A Peierls distortion of the Hubbard model on the two-leg ladder at n = 1

Spin-½ electrons move on an infinite one-dimensional lattice with sites A, B, C and D in each cell. Each cell's bonds, with the far end's cell offset in brackets, are of two types:
  α (legs): A–C, B–D, C–A(1), D–B(1)
  β (rungs): A–B, C–D
Each site has three bonds.

  H = −Σ_bonds t T_ij + Σ_sites (U/2) q_i²,

with T_ij = Σ_σ (c†_iσ c_jσ + h.c.) and q_i = n_i − 1. Here t = 1 and U = 4. There is n = 1 electron per site, and e is the ground-state energy per site. A static distortion multiplies t by 1 + u on A–C and D–B(1), and by 1 − u on B–D and C–A(1), at an elastic cost Ku² per site, with |u| ≤ 1. For which K does the minimum of Φ = e(u) + Ku² provably lie at u ≠ 0, and where?

Bounds on e, Φ and |u| are rounded outwards (lower ones down, upper ones up), and the limits on K down; a tiny safety margin can shift even round values. Gaps come from the printed numbers.

Lower bounds come from Anderson's argument. In a symmetry-averaged state equivalent terms have equal means, so one cell of H has the same mean as any cluster operator h with the same total coefficient for each type of term. That mean is at least the lowest level of h over all particle numbers. All sites are equivalent. At u ≠ 0 only the symmetries that keep the distortion count, so some types split. The coefficients are optimized on the sites A0 C0 D0 A1, and then on A0 B0 C0 D0 A1 B1 C1 D1, there with T_ij and S_i·S_j allowed on further pairs (S_i the spin at i), in 5 s a point. Sites are named by position, so B1 is site B of cell 1. Upper bounds are from matrix-product states of bond dimension up to 56. The gap between the two is given relative to the energy 0.7051 that the undistorted trial state gains over uncorrelated sites, filled at random so as to minimize just the on-site terms. These have energy 0.

At u = 0, with sites numbered from 1 as listed, the coefficients on four sites round to
  h = −4(T_12 + T_24)/2 − 2 T_23 + 8 q_2².
With 0, 1, 2, … electrons the lowest levels are about 8.00, −1.29, −4.000, −4.000, −4.000, −4.000, −4.000, −1.29, 8.00. The proved minimum gives e ≥ −4.0001/4 ≥ −1.0001.

At u = 0.5, the coefficients on four sites round to
  h = −3 T_12 − T_24 − 2 T_23 + 1.27 q_1² + 6.73 q_2².
The levels are about 8.00, −0.55, −4.30, −4.441, −4.441, −4.441, −4.30, −0.55, 8.00. The proved minimum gives e ≥ −4.4407/4 ≥ −1.1102.

The table's other lower bounds, including all those on 8 sites, come from separate certificates that are not shown. Unless stated otherwise, what follows uses the better lower bound in each row.
u | lower bound, 4 sites | lower bound, 8 sites | upper bound | gap
0 | −1.0001 | −0.7759 | −0.7051 | 10%
0.1 | −1.0038 | −0.7818 | – | –
0.2 | −1.0162 | −0.8038 | −0.7642 | 5.6%
0.3 | −1.0380 | −0.8411 | −0.8156 | 3.6%
0.4 | −1.0693 | −0.8909 | −0.8748 | 2.3%
0.5 | −1.1102 | −0.9504 | −0.9403 | 1.4%
0.6 | −1.1603 | −1.0181 | −1.0112 | 0.98%
0.8 | −1.2851 | −1.1694 | −1.1663 | 0.44%
1 | −1.4340 | −1.3403 | – | –

The lattice distorts if some trial state has Φ below the lower bound at u = 0:
  u = 0.2: −0.7642 is too high
  u = 0.3: (−0.7759 + 0.8156)/0.3² proves it for K < 0.441
  u = 0.4: (−0.7759 + 0.8748)/0.4² proves it for K < 0.618
  u = 0.5: (−0.7759 + 0.9403)/0.5² proves it for K < 0.657
  u = 0.6: (−0.7759 + 1.0112)/0.6² proves it for K < 0.653
  u = 0.8: (−0.7759 + 1.1663)/0.8² proves it for K < 0.610
So u ≠ 0 for every K < 0.657. The bound from four sites would reach K < 0.259. If the trial energy at u = 0 were exact, the limit would be 1.477.

A symmetry reverses u, and e is concave in u since H is linear in it. So between grid points e lies above the chords of the lower bounds. At K = 0.53 the best trial state has Φ ≤ −1.1663 + 0.53 × 0.8² ≤ −0.8271.
range of u | slope of the chord | Φ is at least | verdict
0 to 0.1 | −0.059 | −0.7776 | excluded
0.1 to 0.2 | −0.22 | −0.7826 | excluded
0.2 to 0.3 | −0.373 | −0.7934 | excluded
0.3 to 0.4 | −0.498 | −0.8061 | excluded
0.4 to 0.5 | −0.595 | −0.8179 | excluded
0.5 to 0.6 | −0.677 | −0.8273 | possible
0.6 to 0.8 | −0.7565 | −0.8342 | possible
0.8 to 1 | −0.8545 | −0.8303 | possible
Solving for the crossings, and rounding outwards, leaves 0.59 ≤ |u| ≤ 0.89.

At K = 0.36, u = 0.8 gives Φ ≤ −0.9359, which leaves 0.78 ≤ |u| ≤ 1. At K = 1, u = 0.3 gives Φ ≤ −0.7256, which leaves |u| ≤ 0.43. At K = 3, u = 0 gives Φ ≤ −0.7051, which leaves |u| ≤ 0.18.